The Neumann gap of a polyomino of 17 squares

A B · C · ·
· D E F G H
I J K L M ·
N O P Q · ·

With ∂ψ/∂n = 0 on the boundary of these 17 unit squares, the continuum −∇² has λ₁ = 0. Bound λ₂. Does the Payne–Weinberger bound for convex regions survive?

Bounds are rounded outwards (lower ones down, upper ones up). Widths come from the printed bounds.

Let m be the mean of ψ on a square. Over adjacent pairs, Σ(m − m′)² ≤ ∫|∇ψ|², and the variance within the squares is at most ∫|∇ψ|²/π². Adding the variances between and within them gives 1/λ₂ ≤ 1/a + 1/π², where a is the gap of the squares' graph Laplacian.

Dropping DJ, FL, GM, NO, OP and PQ leaves a tree. Join every pair of squares by its path. By Cauchy–Schwarz, 17/a is at most the largest total length of the paths through one link.

link | smaller side | sizes | each side's summed distances to it | total length
EK | ABCDEFGH | 8, 9 | 14, 14 | 8×9 + 9×14 + 8×14 = 310
EF | CFGH | 4, 13 | 4, 29 | 4×13 + 13×4 + 4×29 = 220
JK | IJNO | 4, 13 | 4, 28 | 4×13 + 13×4 + 4×28 = 216
DE | ABD | 3, 14 | 3, 31 | 3×14 + 14×3 + 3×31 = 177
KL | LMQ | 3, 14 | 2, 31 | 3×14 + 14×2 + 3×31 = 163
BD | AB | 2, 15 | 1, 45 | 2×15 + 15×1 + 2×45 = 135
FG | GH | 2, 15 | 1, 43 | 2×15 + 15×1 + 2×43 = 131
IJ | IN | 2, 15 | 1, 42 | 2×15 + 15×1 + 2×42 = 129
AB | A | 1, 16 | 0, 60 | 16 + 60 = 76
GH | H | 1, 16 | 0, 58 | 16 + 58 = 74
IN | N | 1, 16 | 0, 57 | 16 + 57 = 73
LM | M | 1, 16 | 0, 46 | 16 + 46 = 62
LQ | Q | 1, 16 | 0, 46 | 16 + 46 = 62
CF | C | 1, 16 | 0, 45 | 16 + 45 = 61
JO | O | 1, 16 | 0, 44 | 16 + 44 = 60
KP | P | 1, 16 | 0, 35 | 16 + 35 = 51

So a ≥ 17/310 and λ₂ ≥ 0.0545. The full Laplacian has the diagonal (1, 2, 1, 3, 3, 4, 3, 1, 2, 4, 4, 4, 2, 2, 3, 3, 2). With 0.24 taken off it, the pivots are 0.760, 0.444, 0.760, 0.509, 0.795, 1.19, 1.92, 0.238, 1.76, −16.0, 5.26, 3.25, 0.316, 1.07, 1.00, 1.86, 0.116. Only J's is negative, so a > 0.24 and λ₂ ≥ 0.234. From above, try a bilinear ψ with these corner values:

−21 −19 −17  12  11   ·   ·
−21 −16 −10   7  13  20  23
−11 −10  −5   4  13  18  23
−11  −9  −4   3   9  15   ·
−11  −9  −4   2   5   ·   ·

Summed from A to Q, ∫|∇ψ|² = (96 + 262 + 100 + 364 + 1084 + 360 + 226 + 106 + 16 + 156 + 388 + 384 + 256 + 24 + 150 + 256 + 168)/6 = 2198/3, ∫ψ² = (13386 + 8776 + 4198 + 3964 + 562 + 3258 + 9328 + 15928 + 3790 + 1842 + 202 + 2082 + 6934 + 3612 + 1596 + 148 + 894)/36 = 20125/9 and ∫ψ = 7/4. Without its mean, ψ gives λ₂ ≤ 0.328. On triangles of diameter h, Crouzeix–Raviart elements with Liu's correction, and conforming linear ones, give these lower and upper bounds:

h | edges | lower | upper | width/upper | time
1 | 114 | 0.265 | 0.330 | 20% | 10 ms
1/2 | 432 | 0.283 | 0.309 | 8.4% | 20 ms
1/4 | 1680 | 0.2902 | 0.3000 | 3.3% | 50 ms
1/8 | 6624 | 0.2931 | 0.2969 | 1.3% | 0.4 s (also bounding λ₃ to λ₆)

The farthest corners are 6 apart across and 3 in height. For a convex region, Payne and Weinberger would give λ₂ ≥ π²/45 = 0.219. Here it happens to hold, since λ₂ ≥ 0.2931.